The Neumann gap of a polyomino of 26 squares

· · · A B · ·
· · · C D E ·
· F G H I J K
L M N O P Q R
S T U V W X ·
· Y Z · · · ·

With ∂ψ/∂n = 0 on the boundary of these 26 unit squares, the continuum −∇² has λ₁ = 0. Bound λ₂. How good are the upper bounds from its area and moments?

Bounds are rounded outwards (lower ones down, upper ones up). Widths and ratios come from the printed bounds.

Let m be the mean of ψ on a square. Over adjacent pairs, Σ(m − m′)² ≤ ∫|∇ψ|², and the variance within the squares is at most ∫|∇ψ|²/π². Adding the variances between and within them gives 1/λ₂ ≤ 1/a + 1/π², where a is the gap of the squares' graph Laplacian.

Dropping BD, DI, EJ, FM, GN, IP, JQ, KR, ST, TU, UV, VW, WX and YZ leaves a tree. Join every pair of squares by its path. By Cauchy–Schwarz, 26/a is at most the largest total length of the paths through one link.

link | smaller side | sizes | each side's summed distances to it | total length
HO | ABCDEFGHIJK | 11, 15 | 20, 34 | 11×15 + 15×20 + 11×34 = 839
NO | LMNSTUYZ | 8, 18 | 14, 43 | 8×18 + 18×14 + 8×43 = 740
MN | LMSTY | 5, 21 | 6, 64 | 5×21 + 21×6 + 5×64 = 551
CH | ABCDE | 5, 21 | 6, 58 | 5×21 + 21×6 + 5×58 = 521
OP | PQRWX | 5, 21 | 6, 54 | 5×21 + 21×6 + 5×54 = 501
PQ | QRX | 3, 23 | 2, 76 | 3×23 + 23×2 + 3×76 = 343
HI | IJK | 3, 23 | 3, 63 | 3×23 + 23×3 + 3×63 = 327
LM | LS | 2, 24 | 1, 88 | 2×24 + 24×1 + 2×88 = 248
MT | TY | 2, 24 | 1, 88 | 2×24 + 24×1 + 2×88 = 248
IJ | JK | 2, 24 | 1, 86 | 2×24 + 24×1 + 2×86 = 244
AC | AB | 2, 24 | 1, 82 | 2×24 + 24×1 + 2×82 = 236
CD | DE | 2, 24 | 1, 82 | 2×24 + 24×1 + 2×82 = 236
NU | UZ | 2, 24 | 1, 72 | 2×24 + 24×1 + 2×72 = 216
GH | FG | 2, 24 | 1, 66 | 2×24 + 24×1 + 2×66 = 204
LS | S | 1, 25 | 0, 112 | 25 + 112 = 137
TY | Y | 1, 25 | 0, 112 | 25 + 112 = 137
JK | K | 1, 25 | 0, 110 | 25 + 110 = 135
AB | B | 1, 25 | 0, 106 | 25 + 106 = 131
DE | E | 1, 25 | 0, 106 | 25 + 106 = 131
QR | R | 1, 25 | 0, 100 | 25 + 100 = 125
QX | X | 1, 25 | 0, 100 | 25 + 100 = 125
UZ | Z | 1, 25 | 0, 96 | 25 + 96 = 121
FG | F | 1, 25 | 0, 90 | 25 + 90 = 115
PW | W | 1, 25 | 0, 80 | 25 + 80 = 105
OV | V | 1, 25 | 0, 64 | 25 + 64 = 89

So a ≥ 26/839 and λ₂ ≥ 0.0308. The full Laplacian has the diagonal (2, 2, 3, 4, 2, 2, 3, 4, 4, 4, 2, 2, 4, 4, 4, 4, 4, 2, 2, 4, 4, 3, 3, 2, 2, 2). With 0.182 taken off it, the pivots are 1.82, 1.27, 2.03, 2.02, 1.32, 1.82, 2.27, 2.54, 2.27, 2.00, 1.32, 1.82, 2.54, 2.55, 2.32, 1.87, 1.27, −1.82, 1.15, 2.15, 3.04, 2.66, 2.79, 1.63, 1.14, 0.0095. Only R's is negative, so a > 0.182 and λ₂ ≥ 0.178. From above, try a bilinear ψ with these corner values:

  ·   ·   · −16 −16 −17   ·   ·
  ·   ·   · −14 −15 −16 −17   ·
  ·  15  11  −3 −10 −15 −17 −18
 23  19  12   4  −5 −12 −16 −18
 23  21  16   8  −1  −9 −14 −17
 24  22  19  13   0  −8 −11   ·
  ·  22  20  19   ·   ·   ·   ·

Summed from A to Z, ∫|∇ψ|² = (16 + 12 + 516 + 124 + 16 + 228 + 858 + 604 + 316 + 82 + 16 + 64 + 274 + 480 + 582 + 412 + 160 + 52 + 30 + 124 + 394 + 796 + 390 + 124 + 40 + 172)/6 = 1147, ∫ψ² = (8380 + 9222 + 4218 + 7114 + 9514 + 7422 + 1716 + 742 + 4126 + 8140 + 10720 + 16672 + 10540 + 3840 + 372 + 1846 + 5932 + 9532 + 18240 + 13750 + 7252 + 1294 + 924 + 4030 + 15520 + 11422)/36 = 16040/3 and ∫ψ = 3/4. Without its mean, ψ gives λ₂ ≤ 0.215. On triangles of diameter h, Crouzeix–Raviart elements with Liu's correction, and conforming linear ones, give these lower and upper bounds:

h | edges | lower | upper | width/upper | time
1 | 169 | 0.190 | 0.215 | 12% | 30 ms
1/2 | 650 | 0.1970 | 0.2064 | 4.6% | 40 ms
1/4 | 2548 | 0.1998 | 0.2034 | 1.8% | 70 ms
1/8 | 10088 | 0.2008 | 0.2023 | 0.74% | 0.6 s (also bounding λ₃ to λ₆)

From the picture's lower left corner, the centroid is (46/13, 73/26), the variances of x and y are 1543/507 and 3877/2028, and their covariance is 269/338. So 2x + y, less its mean, gives λ₂ ≤ 0.290, which is 1.4 times the table's 0.2023. The disc of equal area (Szegő–Weinberger) gives 1.8412²π/26 ≤ 0.410, or 2.0 times.